The S–H midpoint density in triplet HSAs from energy bounds alone

HSAs lies in the yz plane, with z pointing from S to As and H on the +y side. It has S–H = 1.36 Å, S–As = 2.24 Å and ∠HSAs = 96°. Ĥ is the Coulomb Hamiltonian of 10 electrons (40 more are frozen) in 8 orbitals: 16a′² 17a′² 18a′² 6a″² 19a′¹ 7a″¹ of Hartree–Fock (ROHF) in cc-pVDZ, and the 2 virtual combinations closest to the STO-3G space. Its rounded integrals define a finite-basis problem, not the continuum one. Energies are in mEh, with totals counted from E(ROHF) = −2632.287 Eh. The spin-averaged Fock levels are 16a′ −715 (75% on As), 17a′ −538 (61% on S), 18a′ −418 (56% on S), 6a″ −400 (93% on S), 19a′ −161 (98% on As), 7a″ −143 (93% on As), 20a′ 228 (59% on As) and 21a′ 397. Percentages are uncertified weights of orbitals on atoms and, below, of vectors in excitations i → a of the ROHF determinant (only the largest are listed).

ψ is the lowest of 768 ³A″ states (in Cs), and A is the S–H midpoint density, the density of all electrons halfway between those nuclei (in a₀⁻³). Operators are projected on these states. Enclose ⟨A⟩ in ψ from the concavity of the lowest energy of Ĥ + λA, using a sharp floor under the second level and these trial states, found anew at each λ in fixed orbitals: Ritz vectors in the Hartree–Fock determinant's Krylov spaces. Bounds are rounded outwards. Widths are taken from the printed bounds; other table entries, intermediate steps and diagnostics use unrounded values.

As exceptions, the worked example's bounds on ⟨A⟩, its δ, each λ* and ratios quoted in the text come from the printed numbers. The Ritz bound U is rounded up, and Temple's L down.

Shell by shell, ROHF gives 0.09082 (frozen electrons) + 2×0.01760 (16a′) + 2×0.03779 (17a′) + 0.00116 (19a′) ≈ 0.2028. A's spectrum lies between A₋ = 0.09 and A₊ = 0.29. With ψ as a trial state, the lowest ³A″ level of Ĥ + λ(A − 0.203) obeys E₀(λ) ≤ E₀(0) + λ(⟨A⟩ − 0.203). So ⟨A⟩ is enclosed by a Ritz bound U ≥ E₀(0) and Temple's L = E − σ²/(β − E) ≤ E₀(±λ), where E and σ are a trial state's mean energy and spread. β is the second level (at λ = 0, 91% 18a′ → 19a′) rounded down, and is proved by an untimed Cholesky factorization after lifting the lowest state. λ is in mEh per a₀⁻³.

Krylov 4 (4 functions) has U = −32.49. At λ = 500, L = −34.679 − 16.763²/(124 + 34.679) ≈ −36.45, so ⟨A⟩ ≥ 0.203 + (−36.45 + 32.49)/500 ≈ 0.195. At λ = −500, L = −33.179 − 16.670²/(121 + 33.179) ≈ −34.99, so ⟨A⟩ ≤ 0.203 + (−32.49 + 34.99)/500 ≈ 0.208.
λ | E | σ | β | L | ⟨A⟩
−2000 | −51.93 | 20.8 | 96 | −54.85 | ≤ 0.215
−1000 | −36.68 | 17.7 | 115 | −38.74 | ≤ 0.210
−500 | −33.18 | 16.7 | 121 | −34.99 | ≤ 0.208
−200 | −32.43 | 16.4 | 123 | −34.16 | ≤ 0.212
−100 | −32.41 | 16.3 | 123 | −34.13 | ≤ 0.220
0 | −32.50 | 16.3 | 124 | −34.20 | –
100 | −32.71 | 16.3 | 124 | −34.41 | ≥ 0.183
200 | −33.03 | 16.4 | 124 | −34.74 | ≥ 0.191
500 | −34.68 | 16.8 | 124 | −36.45 | ≥ 0.195
1000 | −39.74 | 18.1 | 121 | −41.79 | ≥ 0.193
2000 | −58.48 | 23.6 | 106 | −61.87 | ≥ 0.188

Summed over excited states, the uncertified curvature −E₀″(0) is χ = 2×0.0101²/386 (52% 16a′ → 19a′) + 2×0.0109²/669 (20% 6a″ 7a″ → 20a′ 21a′) + 2×0.0123²/673 (45% 6a″ 7a″ → 20a′ 21a′) + 2×0.0440²/736 (41% 16a′ → 21a′) + … ≈ 1.16×10⁻⁵. If the uncertainty δ = U − L(0) = 1.71 and χ stayed constant, ±λ would give a width of 2δ/λ + χλ, which is least, 0.013, at λ* = √(3.42/(1.16×10⁻⁵)) ≈ 540. Of the actual 0.013, rounding aside, about 45% comes from curvature, 40% from the errors of L and the rest from the error of U.

For each trial space, trying round λ in a range set by λ*, the excitation gap and A's spread, and with the width in units of 0.00121, the distance from ROHF's 0.20276 to the uncertified true 0.20155:
trial | dimension | ms each | δ | λ* | best λ tried | lower | upper | width
ROHF | 1 | <0.1 | 280 | 6900 | ±2000 | A₋ | A₊ | 170
Krylov 2 | 2 | 2 | 20 | 1900 | ±1000 | 0.170 | 0.232 | 51
Krylov 4 | 4 | 3 | 1.7 | 540 | ±500 | 0.195 | 0.208 | 11
Krylov 6 | 6 | 4 | 0.61 | 320 | ±500 | 0.1974 | 0.2057 | 6.9
Krylov 8 | 8 | 5 | 0.089 | 120 | ±100 | 0.2000 | 0.2031 | 2.6
Krylov 12 | 12 | 7 | 0.0019 | 18 | ±20 | 0.20133 | 0.20177 | 0.36

From Krylov 4 to Krylov 12, δ shrinks 890-fold and the width 30-fold. The ROHF value, 0.202758, is first excluded by Krylov 12, and that proves that correlation in this space lowers ⟨A⟩ by 0.00098 to 0.00143 a₀⁻³. Of the uncertified shift, −0.00121, changes of occupation (chiefly 17a′ −0.021, 18a′ −0.030, 6a″ −0.010, 20a′ +0.037 and 21a′ +0.021) supply −0.00002. The other −0.00119 is off-diagonal, A_pq times the density matrix, with its largest terms from 17a′–21a′ (2×0.0401×(−0.0124) ≈ −0.00099), 16a′–21a′ (2×0.0273×0.00710 ≈ 0.00039) and 16a′–17a′ (2×0.0258×(−0.00536) ≈ −0.00028).

Varying S–H, with new orbitals but λ kept near its best value above, Krylov 12 gives:
S–H | ROHF value | β − U | δ | λ | lower | upper
1.20 Å | 0.246 | 157 | 0.0035 | ±20 | 0.24474 | 0.24533
1.36 Å | 0.2028 | 157 | 0.0019 | ±20 | 0.20133 | 0.20177
1.60 Å | 0.149 | 156 | 0.0015 | ±20 | 0.14722 | 0.14755
1.80 Å | 0.1113 | 152 | 0.0015 | ±20 | 0.10908 | 0.10934
2.20 Å | 0.0581 | 78 | 0.12 | ±100 | 0.0534 | 0.0561

So ⟨A⟩ falls at each step from 1.20 Å to 2.20 Å.